The anatomy of a DQG certificate for triplet BH₂⁻ with H1–B–H2 at 150°, (6e, 6o)

The model geometry, chosen for the triplet, is C2v, with these bond lengths in Å: each B–H 1.23. Angle: H1–B–H2 127°. From there the angle H1–B–H2 is set to 150°. H is the Coulomb Hamiltonian of 6 electrons in the 6 natural orbitals of a ³B₁ CASSCF/6-31G solution, with 1 inner orbital (1 a₁) kept full. This finite model is defined by its integrals in double precision, and its lower bounds say nothing about the continuum.

Orbitals (C2v labels; main atomic weights):
1 (b₂): σ(B–H); H 1s 53%, B 2p 47%
2 (a₁): σ(B–H); H 1s 52%, B 2s 44%
3 (b₁): B 2pπ
4 (a₁): on B; B 2p 83%, B 2s 13%
5 (a₁): σ*(B–H); H 1s 46%, B 2s 42%
6 (b₂): σ*(B–H); B 2p 53%, H 1s 47%

The determinant Φ with occupations |221100⟩ and unpaired spins up lies at −25.6790 hartree. E is H's lowest triplet eigenvalue, in millihartree (mEh) from there, and −E will be called the correlation energy. Which spin and symmetry blocks of the D, Q and G conditions carry the lower bound, and which squares hold its slack?

Energy bounds are rounded outwards (lower ones down, upper ones up). The gaps and percentages that follow come from the printed numbers, except the channels' shares in Φ and Ψ, which are rounded to add up to 100%.

⟨H⟩ is linear in the one- and two-electron density matrices (the moments), so its minimum under conditions that every state obeys is a lower bound, here certified in interval arithmetic. The minimizing moments are called the optimum. With annihilators a, occupations n = a†a and their total N, ⟨B†B⟩ ≥ 0 for any linear combination B of monomials aa (D), a†a† (Q) or a†a (G). For aaa (T1) or a†aa (T2), the three-electron terms cancel in ⟨B†B + BB†⟩ ≥ 0. T2′ is ⟨B†B + CC†⟩ ≥ 0, where C is of type a†aa and B adds single annihilators to it. The moments are averaged over the triplet (Φ's and Ψ's below, too), and obey the sum rules ⟨S²⟩ = 2 and ⟨X(N − 6)⟩ = 0 for X = 1 or a†a. So the 6 electrons form 5 singlet and 10 triplet pairs, as do the 6 holes. The singlet operators are P(p,q) = (a_p↑a_q↓ + a_q↑a_p↓)/√2, P(p,p) = a_p↑a_p↓ and C(p,q) = (a†_p↑a_q↑ + a†_p↓a_q↓)/√2, and the triplets are represented by R(p,q) = a_p↑a_q↑ and M(p,q) = a†_p↑a_q↓. Each condition thus splits into a singlet and a triplet channel, which are matrices with a row for each operator.

Full CI (51 ³B₁ functions) gives a state Ψ with the leading weights |221100⟩ 0.967, |211110⟩ 0.010, |111111⟩ 0.0068, |021120⟩ 0.0046, |201120⟩ 0.0041, |021102⟩ 0.0021 and occupations 1.975, 1.972, 1.000, 0.999, 0.038, 0.016. Ψ proves E ≤ −36.519 and is numerically exact, so a lower bound's gap to that is its own slack. DQG gives E ≥ −47.44 in 0.04 s, a gap of 10.921 mEh, or 30% of the correlation energy.

The multipliers found write H − L = Σ w B†B, with L the bound and w ≥ 0 in mEh, up to the sum rules and the spin average. So in Φ the squares add up to −L = 47.44 mEh. These are the largest, with the leading terms of each normalized B (all such details are uncertified).
block | terms of B that annihilate Φ | its other terms | w | ⟨B†B⟩ in Φ | product
G triplet A₁ | 0.75 M(2,5) + 0.64 M(1,6) + … | 0.07 M(3,3) − 0.07 M(5,2) − 0.07 M(6,1) + 0.06 M(5,4) + 0.04 M(4,4) + … | 963 | 0.016 | 15.4
G triplet B₂ | 0.74 M(2,6) + 0.64 M(1,5) + … | −0.09 M(5,1) − 0.06 M(6,2) + 0.05 M(4,1) + … | 743 | 0.014 | 10.4
G singlet A₁ | 0.89 C(1,6) + 0.27 C(2,5) + 0.16 C(5,5) + … | −0.20 C(4,4) + 0.13 C(2,2) − 0.09 C(3,3) + 0.08 C(5,2) + 0.08 C(6,1) + … | 324 | 0.015 | 4.86
G singlet B₁ | 0.73 C(3,5) − 0.64 C(2,3) − 0.18 C(4,3) + … | −0.13 C(3,2) + 0.12 C(5,3) | 158 | 0.016 | 2.53
That is 70% of the sum.

In Ψ they add up to the gap, and the bound would be exact if every B annihilated Ψ. These are the largest there.
block | terms of B that annihilate Φ | its other terms | w | ⟨B†B⟩ in Ψ | product
G singlet B₁ | 0.73 C(3,5) − 0.64 C(2,3) − 0.18 C(4,3) + … | −0.13 C(3,2) + 0.12 C(5,3) | 158 | 0.0060 | 0.948
G singlet B₂ | 0.61 C(5,6) + 0.55 C(2,1) + 0.44 C(1,5) + … | 0.04 C(5,1) − 0.04 C(6,4) + 0.01 C(4,1) | 683 | 0.0014 | 0.956
G triplet B₂ | 0.74 M(2,6) + 0.64 M(1,5) + … | −0.09 M(5,1) − 0.06 M(6,2) + 0.05 M(4,1) + … | 743 | 0.0010 | 0.743
D triplet A₁ | 0.92 R(1,6) + 0.37 R(2,5) + … | none above 0.01 | 481 | 0.0014 | 0.673
That is 30% of the sum.

Each channel's share of those two sums, over all its squares before rounding, and the bound without it:
channel | rows | in Φ | in Ψ | E ≥ without it | factor on the gap
D singlet | 21 | 5% | 7% | −51.14 | ×1.34
D triplet | 15 | < 1% | 7% | −47.87 | ×1.04
Q singlet | 21 | 16% | 22% | −53.69 | ×1.57
Q triplet | 15 | < 1% | 3% | −47.49 | ×1.00
G singlet | 36 | 24% | 39% | −68.4 | ×2.92
G triplet | 36 | 55% | 22% | −55.04 | ×1.70

Without the G singlet, the optimum violates G, for example on orbitals 3 [B 2pπ] and 4 [on B]. Take B₁ = a†₃↑a₄↑ and B₂ = a†₃↓a₄↓.
rounded mean of | Ψ | optimum
B₁†B₁ = (1−n₃↑)n₄↑ = n₄↑ − n₃↑n₄↑ | 0.167 | 0.160
B₂†B₂ = (1−n₃↓)n₄↓ = n₄↓ − n₃↓n₄↓ | 0.167 | 0.160
B₁†B₂ = a†₄↑a₃↑a†₃↓a₄↓ = −a†₃↓a†₄↑a₄↓a₃↑ | −0.166 | −0.169
In the last column the cross term's size exceeds the Cauchy–Schwarz limit √(0.160×0.160) = 0.160. For B = B₁ + B₂, ⟨B†B⟩ = 0.160 + 0.160 − 2×0.169 = −0.018, against 0.002 in Ψ.

Without the G triplet, the optimum violates G, for example on orbitals 1, 2 [σ(B–H)]. Take B₁ = a†₁↑a₂↓ and B₂ = a†₂↑a₁↓.
rounded mean of | Ψ | optimum
B₁†B₁ = (1−n₁↑)n₂↓ = n₂↓ − n₁↑n₂↓ | 0.0086 | 0.0081
B₂†B₂ = n₁↓(1−n₂↑) = n₁↓ − n₁↓n₂↑ | 0.0103 | 0.0035
B₁†B₂ = a†₂↓a₁↑a†₂↑a₁↓ = −a†₂↑a†₂↓a₁↓a₁↑ | −0.0054 | −0.0087
In the last column the cross term's size exceeds the Cauchy–Schwarz limit √(0.0081×0.0035) = 0.0053. For B = B₁ + B₂, ⟨B†B⟩ = 0.0081 + 0.0035 − 2×0.0087 = −0.0058, against 0.0081 in Ψ.

Without the Q singlet, the optimum violates Q, for example on orbitals 2 [σ(B–H)] and 4 [on B]. Take B₁ = a†₂↑a†₂↓ and B₂ = a†₄↑a†₄↓.
rounded mean of | Ψ | optimum
B₁†B₁ = (1−n₂↑)(1−n₂↓) = 1 − n₂↑ − n₂↓ + n₂↑n₂↓ | 0.005 | 0.009
B₂†B₂ = (1−n₄↑)(1−n₄↓) = 1 − n₄↑ − n₄↓ + n₄↑n₄↓ | 0.002 | 0.003
B₁†B₂ = a₂↓a₂↑a†₄↑a†₄↓ = a†₄↑a†₄↓a₂↓a₂↑ | 0.000 | −0.052
In the last column the cross term's size exceeds the Cauchy–Schwarz limit √(0.009×0.003) = 0.005. For B = B₁ + B₂, ⟨B†B⟩ = 0.009 + 0.003 − 2×0.052 = −0.092, against 0.007 in Ψ.

Without the D singlet, the optimum violates D, for example on orbitals 4 [on B] and 6 [σ*(B–H)]. Take B₁ = a₆↓a₆↑ and B₂ = a₄↓a₄↑.
rounded mean of | Ψ | optimum
B₁†B₁ = n₆↑n₆↓ | 0.003 | 0.005
B₂†B₂ = n₄↑n₄↓ | 0.001 | 0.004
B₁†B₂ = a†₆↑a†₆↓a₄↓a₄↑ | 0.000 | −0.044
In the last column the cross term's size exceeds the Cauchy–Schwarz limit √(0.005×0.004) = 0.004. For B = B₁ + B₂, ⟨B†B⟩ = 0.005 + 0.004 − 2×0.044 = −0.079, against 0.004 in Ψ.

Without the D triplet, the optimum violates D, for example on orbitals 1 [σ(B–H)] and 6 [σ*(B–H)]. For B = a₆↑a₁↑, B†B = n₁↑n₆↑ has the mean 0.0029 in Ψ, but −0.0007 in that optimum.

Dropping a single symmetry block of G gives these lower bounds, and factors on the gap.
symmetry | rows | singlet | triplet
A₁ | 14 | −61.4 (×2.28) | −54.34 (×1.63)
A₂ | 4 | −47.54 (×1.01) | −47.44 (×1.00)
B₁ | 6 | −47.90 (×1.04) | −47.44 (×1.00)
B₂ | 12 | −52.64 (×1.48) | −51.69 (×1.39)

Adding three-index channels to DQG, one at a time:
added | rows | E ≥ | gap closed | seconds
T1 doublet | 70 | −38.224 | 84% | 0.05
T1 quartet | 20 | −46.60 | 7.7% | 0.04
T2′ doublet | 222 | −36.772 | 98% | 0.2
T2′ quartet | 90 | −42.71 | 43% | 0.06
all four | 402 | −36.756 | 98% | 0.2